Lowest level of an octomino with attractive walls

A B ·
C D E
F G H

In the union of these 8 unit squares, a particle has the energy ∫|∇ψ|² + ∮αψ², so that ∂ψ/∂n + αψ = 0 on the boundary. Here α = −1 on every wall. Bound the lowest eigenvalue λ, in the continuum. Where is the coarse lower bound's slack?

Bounds are rounded outwards (lower ones down, upper ones up). Gaps come from the printed bounds.

A constant ψ gives λ ≤ (−1×12)/8 = −3/2. Along a straight run of squares, the energy per unit probability is at least the lowest level of an interval with the same length and end coefficients.

direction | runs | length | α at the ends | level ≥
along x | AB | 2 | −1, −1 | −1.4393
along x | CDE, FGH | 3 | −1, −1 | −1.1691
along y | ACF, BDG | 3 | −1, −1 | −1.1691
along y | EH | 2 | −1, −1 | −1.4393

No square's two runs are cheaper than A's, so slicing gives λ ≥ −2.6084.

From above, try a piecewise bilinear ψ with these corner values:

19 10 18  ·
 8  4  7 18
 6  3  4 10
14  6  8 19

Summed over A to H, ∫|∇ψ|² = (712 + 640 + 88 + 52 + 640 + 388 + 88 + 712)/6 = 1660/3 and ∫ψ² = (4132 + 3736 + 1036 + 754 + 3736 + 2080 + 1036 + 4132)/36 = 10321/18. The integral of ψ² is 5590/3 where α = −1. So λ ≤ −23580/10321 ≤ −2.284.

Hersch's method gives each shared edge its own number p, and adds p∫ψ² over that edge to the energy on one side and −p∫ψ² on the other, which changes nothing in total. Each square then separates into intervals with these Robin coefficients at their ends (α at walls), and λ is at least the lowest square's level. The table gives each interval's two coefficients and its ground state, with rounded constants and coordinates measured within the square, and adds up the exact levels, each rounded down.

square | x ends: ground state | y ends: ground state | level ≥
A | (−1, 0.045): cosh(1.19(1−x) + 0.038) | (0.693, −1): cosh(1.05y + 0.79) | −1.4123 − 1.1056 = −2.5179
B | (−0.045, −1): cosh(1.21x − 0.037) | (0.846, −1): cosh(1.02y + 1.2) | −1.4672 − 1.0505 = −2.5177
C | (−1, 0.154): cosh(1.16(1−x) + 0.13) | (−0.334, −0.693): cosh(1.08y − 0.32) | −1.3505 − 1.1671 = −2.5176
D | (−0.154, −0.846): cosh(1.12x − 0.14) | (−0.154, −0.846): cosh(1.12y − 0.14) | −1.2575 − 1.2575 = −2.5150
E | (0.846, −1): cosh(1.02x + 1.2) | (−0.045, −1): cosh(1.21y − 0.037) | −1.0505 − 1.4672 = −2.5177
F | (−1, 0.334): cosh(1.12(1−x) + 0.31) | (−1, 0.334): cosh(1.12(1−y) + 0.31) | −1.2585 − 1.2585 = −2.5170
G | (−0.334, −0.693): cosh(1.08x − 0.32) | (−1, 0.154): cosh(1.16(1−y) + 0.13) | −1.1671 − 1.3505 = −2.5176
H | (0.693, −1): cosh(1.05x + 0.79) | (−1, 0.045): cosh(1.19(1−y) + 0.038) | −1.1056 − 1.4123 = −2.5179

Hence λ ≥ −2.5179, set by A and H. Subdividing tightens this. Each row below uses the optimal p on its grid for the lower bound, and Rayleigh–Ritz with piecewise biquadratic functions for the upper one. Graded parts grow as 1:3:5:… from both ends.

parts per side | numbers p | functions | lower | upper | gap/(−upper) | time
1 | 10 | 45 | −2.5176 | −2.5145 | 0.12% | 8 ms
2 equal | 52 | 153 | −2.51705 | −2.51670 | 0.014% | 20 ms
4 graded | 232 | 561 | −2.51695 | −2.51684 | 0.0044% | 30 ms
8 graded | 976 | 2145 | −2.516901 | −2.516879 | 0.00087% | 90 ms
16 graded | 4000 | 8385 | −2.5168873 | −2.5168826 | 0.00019% | 0.4 s

With undivided squares, the best p makes all 8 levels equal, and their Lagrange multipliers act as probabilities. On the best trial state the 8 inequalities have a total slack of −2.5168826 − (−2.5176) ≈ 0.00072. The shares, uncertified, are:

square | multiplier | trial probability | slack
A, H (each) | 19.7% | 19.9% | 2.0%
B, E (each) | 18.4% | 18.4% | 10.4%
F | 10.0% | 9.8% | 2.1%
C, G (each) | 5.1% | 5.0% | 9.5%
D | 3.6% | 3.6% | 54.1%